Young-diagram inequalities for an SU(3) branched chain with four sites and one pendant site per cell

For each n ∈ ℤ, the sites aₙ, bₙ, cₙ and dₙ have three states (colours), P swaps two sites, and

H = Σₙ [P(aₙ, bₙ) + P(aₙ, aₙ₊₁) + P(bₙ, cₙ) + P(cₙ, dₙ)].

Bound the ground-state energy per cell, e, in exact rationals.

Bounds and percentage ranges are rounded outwards (lower ends down, upper ends up), but values after ≈ are rounded to the nearest. The gap and percentages come from the printed bounds.

Averaged over n, let x = ⟨P(aₙ, bₙ)⟩, y = ⟨P(aₙ, aₙ₊₁)⟩, z = ⟨P(bₙ, cₙ)⟩ and u = ⟨P(cₙ, dₙ)⟩, so that e = x + y + z + u. A block here is two groups of sites, with one coupling inside each and one between them. The sum P(A) of all swaps in a group equals Σ(column − row) over the boxes of its Young diagram, which has at most three rows and is written by row lengths. The swaps across are P(A; B) = P(A ∪ B) − P(A) − P(B), and α⊗β → γ gives the diagrams of A, B and A ∪ B. A block's lowest level is a linear inequality on the means, and a linear program combines these.

Single bonds give x ≥ −1, y ≥ −1, z ≥ −1 and u ≥ −1, so e ≥ −1 − 1 − 1 − 1 = −4. Such blocks of three gain nothing in x, y, z and u alone.

Blocks of four sites:
- P(a₁, b₂, a₃; a₂) is least for [21]⊗[1] → [211], at −2 − 0 = −2, so x + 2y ≥ −2 (the last optimum had −3).
Then e = (1/2)x + (1/2)(x + 2y) + z + u ≥ −1/2 − 1 − 1 − 1 = −7/2 = −3.5. An optimal point is x = −1, y = −1/2, z = −1, u = −1. Such blocks of five or six gain nothing in x, y, z and u alone.

Bring in the uncoupled p = ⟨P(bₙ, dₙ)⟩, which must cancel in the end:
- P(a₁, c₁, d₁; b₁) is least for [21]⊗[1] → [211], at −2 − 0 = −2, so x + z + p ≥ −2.
- 2P(b₁, d₁; c₁) − P(b₁, d₁) is least for [11]⊗[1] → [111], at 2(−3 + 1) − (−1) = −3, tied with [2]⊗[1] → [21], so 2z + 2u − p ≥ −3.
Then e = (1/6)x + (1/2)(x + 2y) + (1/3)(x + z + p) + (1/3)(2z + 2u − p) + (1/3)u ≥ −1/6 − 1 − 2/3 − 1 − 1/3 = −19/6 ≈ −3.1667. An optimal point is x = −1, y = −1/2, z = −2/3, u = −1, p = −1/3.

Bring in the uncoupled q = ⟨P(aₙ, cₙ)⟩, which must cancel in the end:
- 2P(a₁, c₁; b₁) − P(a₁, c₁) is least for [11]⊗[1] → [111], at 2(−3 + 1) − (−1) = −3, tied with [2]⊗[1] → [21], so 2x + 2z − q ≥ −3.
- P(a₁, d₁; b₁, c₁) is least for [11]⊗[2] → [211], at −2 + 1 − 1 = −2, tied with [2]⊗[11] → [211] and [2]⊗[2] → [22], so x + u + p + q ≥ −2.
Then e = (1/2)(x + 2y) + (1/5)(x + z + p) + (1/10)(2x + 2z − q) + (1/10)(x + u + p + q) + (3/10)(2z + 2u − p) + (3/10)u ≥ −1 − 2/5 − 3/10 − 1/5 − 9/10 − 3/10 = −31/10 = −3.1. An optimal point is x = −3/5, y = −7/10, z = −4/5, u = −1, p = −3/5, q = 1/5.

All two-group blocks of up to six among nine consecutive sites (ordered a₁, b₁, c₁, d₁, a₂, …), with 26 unknowns, give e ≥ −354/115 ≈ −3.0783 from 11 inequalities, a separate certificate that is not printed. The uncoupled p and q were picked with hindsight, by trying subsets of the means in this program's certificate.

From above, take products of antisymmetrized blocks. A swap is −1 inside one, and between blocks its mean is the chance of equal colours. Periods of 1, 2 and 3 cells were searched.
- Single sites, repeated every two cells: give colour 1 to a₁, c₁, b₂, d₂ and colour 2 to b₁, d₁, a₂, c₂. Then x = 0, y = 0, z = 0 and u = 0, so e ≤ 0.
- Pairs, repeated every two cells: antisymmetrize a₁b₁ in colours {1, 2}, c₁d₁ in colours {1, 3}, a₂b₂ in colours {1, 3} and c₂d₂ in colours {1, 2}. Then x = −1, y = 1/4, z = 1/4 and u = −1, so e ≤ −3/2 = −1.5.
- Up to three sites, repeated every three cells: antisymmetrize a₁a₂a₃ in a singlet, b₁c₁d₁ in a singlet, b₂c₂d₂ in a singlet and b₃c₃d₃ in a singlet. Then x = 1/3, y = (−2×1 + 1/3)/3 = −5/9, z = −1 and u = −1, so e ≤ −20/9 ≈ −2.2222.

Numerically, weighted clusters of 9 sites certify e ≥ −2.967 (0.4 s for the best cluster tried), and a matrix-product state of bond dimension 32 certifies e ≤ −2.705 (3 s). The gap between the rational bounds −354/115 (from all two-group blocks) and −20/9 is 0.856, about 21% of the best upper bound's depth below the infinite-temperature energy of 4/3. By the numerical bounds, the rational lower bound's own error is 12 to 44% of that gap.

The matrix-product state has x = −0.394, y = −0.498, z = −0.845, u = −0.969, p = −0.680 and q = 0.302 (uncertified).